A wire network of five cells at flux 1/6 per square

1 · ·
2 · ·
3 4 5

Equal digits mark the unit squares of one cell, and thin wires follow the cells' outlines. With f = 1/6 flux quanta per square, bound the lowest eigenvalue λ of (−i d/ds − a)², where a is the vector potential along a wire and junctions are Kirchhoff. In a superconductor, λ sets the Little–Parks shift of Tc.

Bounds are rounded outwards (lower ones down, upper ones up). Percentages come from the printed bounds.

From the picture's lower left corner, the junctions are at A(0, 2), B(1, 2), C(0, 1), D(1, 1), E(2, 1), F(1, 0), G(2, 0). A ring of length P whose flux is δ from an integer costs at least (2πδ/P)². Share out each wire's kinetic energy among rings:

cells enclosed | wires | P | flux | level | share | share×level ≥
1 | AB AB′ | 4 | 1/6 | π²/144 | 1/2 | 0.0342
5 | EG EG′ | 4 | 1/6 | π²/144 | 1/2 | 0.0342
1, 2 | AB′ AC BD CD | 6 | 1/3 | π²/81 | 1/2 | 0.0609
2, 3 | AB AC BD CF DF | 6 | 1/3 | π²/81 | 1/2 | 0.0609
3, 4 | CD CF DE EG FG | 6 | 1/3 | π²/81 | 1/2 | 0.0609
4, 5 | DE DF EG′ FG | 6 | 1/3 | π²/81 | 1/2 | 0.0609

No wire's shares may exceed 1 in all, and each wire collects share×level from every ring through it. The phase θ is for later.

wire | cells beside it | ℓ | θ = 2πf∫x dy | share used | cost per probability
AB | 1, 2 | 1 | 0 | 1 | 0.0342 + 0.0609 = 0.0951
AB′ | 1 | 3 | −π/3 | 1 | 0.0342 + 0.0609 = 0.0951
AC | 2 | 1 | 0 | 1 | 0.0609 + 0.0609 = 0.1218
BD | 2 | 1 | −π/3 | 1 | 0.0609 + 0.0609 = 0.1218
CD | 2, 3 | 1 | 0 | 1 | 0.0609 + 0.0609 = 0.1218
CF | 3 | 2 | 0 | 1 | 0.0609 + 0.0609 = 0.1218
DE | 4 | 1 | 0 | 1 | 0.0609 + 0.0609 = 0.1218
DF | 3, 4 | 1 | −π/3 | 1 | 0.0609 + 0.0609 = 0.1218
EG | 4, 5 | 1 | −2π/3 | 1 | 0.0342 + 0.0609 = 0.0951
EG′ | 5 | 3 | −π | 1 | 0.0342 + 0.0609 = 0.0951
FG | 4 | 1 | 0 | 1 | 0.0609 + 0.0609 = 0.1218

The cheapest wire bounds the whole, so λ ≥ 0.0951, set by AB, AB′, EG and EG′. From above, London's trial state has constant modulus. If its phase winds (0, 0, 0, 0, 0) times around the cells, its loop currents 2πj obey Kirchhoff's equations, with lengths as resistances and winding − flux as the source:

4j₁ − j₂ = −1/6
−j₁ + 4j₂ − j₃ = −1/6
−j₂ + 4j₃ − j₄ = −1/6
−j₃ + 4j₄ − j₅ = −1/6
−j₄ + 4j₅ = −1/6

Thus j = (−19, −24, −25, −24, −19)/312, and Σj×(right side) = 37/624. Times 4π², over the total length 16, this gives λ ≤ 0.1464. The windings (0, 0, 1, 0, 0) give the next-lowest value, 0.4627.

Solving on each wire gives an exact count. The levels below k² number Σ⌊kℓ/π⌋ plus the negative pivots of the Hermitian matrix with diagonal Σ cot kℓ and off-diagonals −Σexp(iθ)/sin kℓ.

Here every kℓ is below π, so only the pivots count.

k | pivots, A to G | count
0.3799 | 5.47, 3.37, 3.91, 5.11, 4.05, 3.00, 0.0012 | 0
0.38 | 5.47, 3.37, 3.90, 5.11, 4.04, 3.00, −0.0020 | 1

The count gives 0.144324 ≤ λ ≤ 0.144400. The rings reach 66% of that upper bound, and London's exceeds it by 1.4%.

The three methods at this and other fields:

flux f | rings' bound, best shares | λ | London's bound | windings
1/12 | 0.0250 | 0.0364 to 0.0365 | 0.0366 | (0, 0, 0, 0, 0)
1/6 | 0.0997 | 0.144324 to 0.144400 | 0.147 | (0, 0, 0, 0, 0)
1/4 | 0.214 | 0.301 to 0.302 | 0.330 | (0, 0, 0, 0, 0)
1/3 | 0.152 | 0.402 to 0.403 | 0.507 | (0, 0, 1, 0, 0)
5/12 | 0.215 | 0.448 to 0.449 | 0.535 | (0, 1, 0, 1, 0)
1/2 | 0.342 | 0.507 to 0.508 | 0.558 | (0, 1, 0, 1, 0)